Be³⁺ in an anisotropic trap, m = 1, odd in z: finding a lower bound with a short, complete proof

An electron moves at distance r from a charge 4 fixed at the origin, and at distance ρ from the z axis. A harmonic trap centred on the origin has frequency 3 along z and 0.8 across. E is the lowest level with angular momentum 1 about the z axis that is odd in z. In atomic units
  H = −∇²/2 + V, with V = −4/r + 8ρ²/25 + 9z²/2.
A large variational calculation gives a computed E, which guides the searches but is not used in the proofs. The task is to prove a lower bound without a basis set, and to find an upper bound.

The configurations are 0 ≤ ρ ≤ r, and V = −4/r + 9r²/2 − 209ρ²/50. The lowest state is unique and has no nodes beyond those that its symmetry forces, so it is χ times a function of r and ρ, where χ = (x + iy)z. As ∇²χ = 0, ∇²(χf) = χΔf, where Δf = ∇²f + 2∇χ·∇f/χ. Then
  |∇r|² = 1, |∇ρ|² = 1, ∇r·∇ρ = ρ/r, Δr = 6/r, Δρ = 3/ρ.

The local energy of φ = χ exp(−S) is
  W = Hφ/φ = V + ΔS/2 − |∇S|²/2.
For any state ψ of this form, integration by parts gives ⟨ψ|H − W|ψ⟩ = ∫|∇ψ − ψ∇φ/φ|²/2 ≥ 0, so E ≥ inf W (Barta's inequality). Here S must be finite inside the region. It may have cusps, but no kink across a surface, which would add a delta function to W. To be checked by hand, the proof must be short, so allow at most 25 terms in the numerator of W minus a constant, as one fraction in r and ρ. Limits are for ε → 0⁺. Proved bounds are rounded outwards.

A beam search adds simple terms to S one at a time, within that limit, with constants sized from the variational calculation. At each step it keeps up to three forms of S, judged by their gap to the computed E and the length of the numerator, and in all it tries about 180. The steps below retrace the start of the winning form, and show in hindsight that all but the last fall short of the final bound. Each new term is compared with others that are picked afterwards, from those that do clearly worse, or from the best few of those that are too long for the search.

Start with S = αr, for which
  W = (3α − 4)/r − α²/2 + 9r²/2 − 209ρ²/50.
A search over simple configurations finds one that bounds inf W from above.
  At r = 1, ρ = 1 (perpendicular to the axis), W is W₁ = −α²/2 + 3α − 92/25.
So inf W ≤ W₁ = 41/50 − (α − 3)²/2. Whatever the coefficients, that is at most 0.9.

Some candidates for a term βf, with all the coefficients optimized (computed):
  f | terms in the numerator | best β | inf W
  ln(2 + ρ) | 12 | no gain (meaning under about 1% of what is left to gain)
  ρ⁴/(0.5 + r)² | 27 | −0.40 | 0.99
  ln(1 + r² − ρ²) | 16 | 0.97 | 2.17
  r(r² − ρ²)/(0.5 + r) | 16 | 1.2 | 2.59
  ρ⁴/(1 + r²) | 28 | −0.40 | 1.15
The winning form has f = r(r² − ρ²)/(0.5 + r), for which Δf = 4(8r² − 5ρ² + 20r³ − 8rρ² + 12r⁴)/(r(1 + 2r)³), so that S = αr + βr(r² − ρ²)/(0.5 + r).
A search over simple configurations finds a few that bound inf W from above.
  At r = 1.5, ρ = 1.5 (perpendicular to the axis), W is W₁ = −α²/2 + 2α + 9β/4 − 146/75.
  At r = 1, ρ = 1 (perpendicular to the axis), W is W₂ = −α²/2 + 3α + 2β − 92/25.
  At r = 1, ρ = 0 (along the axis), W is W₃ = −α²/2 − 14αβ/9 − 98β²/81 + 3α + 80β/27 + 1/2.
So inf W ≤ W₁/5 + 2W₂/5 + 2W₃/5 = −α²/2 − 28αβ/45 − 196β²/405 + 14α/5 + 263β/108 − 623/375, which is concave. Whatever the coefficients, that is at most 2.68.

Some candidates for a term γf, with all the coefficients optimized (computed):
  f | terms in the numerator | best γ | inf W
  ρ² | 17 | 0.18 | 2.67
  ρ²/r | 22 | −0.036 | 2.60
  rρ²/(0.5 + r) | 16 | 0.28 | 2.79
  (r² − ρ²)²/(0.5 + r)³ | 36 | −0.13 | 2.70
The winning form has f = rρ²/(0.5 + r), for which Δf = 8r/(0.5 + r) + 10ρ²/(r(0.5 + r)) − 12ρ²/(0.5 + r)² + 2rρ²/(0.5 + r)³, so that S = αr + βr(r² − ρ²)/(0.5 + r) + γrρ²/(0.5 + r).
The winning form has two more terms, ρ²/(0.5 + r) and (r² − ρ²)/(0.5 + r)², which raise inf W to about 2.902 (computed). But no short proof is found beyond this step, so stop here.
This step's optimum has α ≈ 1.54, β ≈ 1.39 and γ ≈ 0.282. To leave room to round the coefficients, aim for E ≥ 2.76. No short proof of that is found, so settle for E ≥ 2.7. The best bound proved along the way is E ≥ 2.84, with S = 8r/5 + 53r(r² − ρ²)/(40(0.5 + r)) + 3rρ²/(10(0.5 + r)) − 7ρ²/(40(0.5 + r)), but its proof is not short enough to check by hand.

Round the coefficients to fractions one at a time, optimizing the rest again. Repeat with larger denominators, and keep the shortest proof found. With S = 8r/5 + 27r(r² − ρ²)/(20(0.5 + r)) + rρ²/(4(0.5 + r)),
  ∂S/∂r = 8/5 + 27(r² − ρ²)/(20(0.5 + r)) + 27r²/(10(0.5 + r)) + ρ²/(4(0.5 + r)) − 27r(r² − ρ²)/(20(0.5 + r)²) − rρ²/(4(0.5 + r)²) = (16 + 64r + 145r² − 22ρ² + 108r³)/(10(1 + 2r)²)
  ∂S/∂ρ = −11rρ/(5(0.5 + r)) = −22rρ/(5(1 + 2r))
  ΔS = 2(24 + 144r + 406r² − 55ρ² + 502r³ − 88rρ² + 202r⁴)/(5r(1 + 2r)³)
Multiply W − 2.7 by D = 200r(1 + 2r)⁴, which is positive, one part at a time:
  D(V − 2.7) = −800 − 6940r − 23520r² − 37660r³ − 836rρ² − 22880r⁴ − 6688r²ρ² + 12960r⁵ − 20064r³ρ² + 28800r⁶ − 26752r⁴ρ² + 14400r⁷ − 13376r⁵ρ²
  DΔS/2 = 960 + 7680r + 27760r² − 2200ρ² + 52560r³ − 7920rρ² + 48240r⁴ − 7040r²ρ² + 16160r⁵
  D|∇S|²/2 = r(16 + 64r + 145r² − 22ρ² + 108r³)² − 88rρ²(1 + 2r)(16 + 64r + 145r² − 22ρ² + 108r³) + 1936r³ρ²(1 + 2r)²
    = 256r + 2048r² + 8736r³ − 2112rρ² + 22016r⁴ − 11264r²ρ² + 34849r⁵ − 28468r³ρ² + 2420rρ⁴ + 31320r⁶ − 32032r⁴ρ² + 3872r²ρ⁴ + 11664r⁷ − 11264r⁵ρ²
  N = D(W − 2.7) = 160 + 484r + 2192r² − 2200ρ² + 6164r³ − 6644rρ² + 3344r⁴ − 2464r²ρ² − 5729r⁵ + 8404r³ρ² − 2420rρ⁴ − 2520r⁶ + 5280r⁴ρ² − 3872r²ρ⁴ + 2736r⁷ − 2112r⁵ρ²
W is lowest near r = 1.3, ρ = 1.3, so try simple squares, including some that are small there, along with factors that can't be negative in any configuration, and choose among them by linear programming:
  N = 1650r(2 − r²)²(r² − ρ²) + r(19 + 26r + 7ρ² + 46r⁴)(7 − 5r)²/2 + 63r³(5 − 4r)²(r² − ρ²)/2 + 87r⁴(3 − 2r)² + (2200 + 230r + 2219r² + 2420rρ² + 3872r²ρ²)(r² − ρ²) + 160 + 37r/2 + 20r² + 13r³/2 + 29rρ²/2 + 17r⁴ + r⁵/2 + 84r³ρ² + 2r⁶ + 148r⁴ρ² + 7r⁷ + 42r⁵ρ²
In the final forms, every term is a product of squares and of factors that are nonnegative in the allowed ranges, so W ≥ 2.7 everywhere, and E ≥ 2.7.

For an upper bound, try ψ = χP exp(−S), with S = αr and P a polynomial. With the parameters optimized (computed), a constant polynomial gives 3.739. Add up to three more terms, one at a time, for as long as each closes at least 5% of the gap to the computed E and leaves the working short.
For the first of them, eight candidates are tried. The best, and a few of those that do clearly worse, would give:
  r: 3.522
  r²: 3.486
  ρ⁴: 3.469
  r³: 3.475
  ρ²: 3.244
Keep ρ².
The other seven are tried for the next term, and are listed in the same way:
  r² − ρ²: 3.223
  rρ²: 3.185
  r⁴: 3.148
Keep r⁴.
The other six are tried for the next term, and are listed in the same way:
  r: 3.106
  r³: 3.138
  r² − ρ²: 3.119
Keep r.

Take S = 15r/4 and P = 3 + 11ρ² − r⁴ + 5r. By the variational principle E ≤ ⟨WP² + |∇P|²/2⟩/⟨P²⟩, where ⟨X⟩ is the mean of X with weight |χ|² exp(−2S). Here
  W = V + ΔS/2 − |∇S|²/2 = 29/(4r) − 225/32 + 9r²/2 − 209ρ²/50
  P² = 9 + 30r + 25r² + 66ρ² + 110rρ² − 6r⁴ + 121ρ⁴ − 10r⁵ − 22r⁴ρ² + r⁸
  |∇P|²/2 = 25/2 + 110ρ²/r + 242ρ² − 20r³ − 88r²ρ² + 8r⁶
Averaged over directions with weight |χ|², ρ² → 4r²/7, ρ⁴ → 8r⁴/21 and ρ⁶ → 64r⁶/231. The radial integral has the weight r⁶, with r from 0 to ∞. Every integrand is then a polynomial times an exponential, and ∫rⁿ exp(−kr) = n!/kⁿ⁺¹.
With the exact means, ⟨P²⟩ ≈ 180.14 and ⟨WP² + |∇P|²/2⟩ ≈ 560.18, which proves E ≤ 3.110.

Together, 2.7 ≤ E ≤ 3.110, a window of 0.41.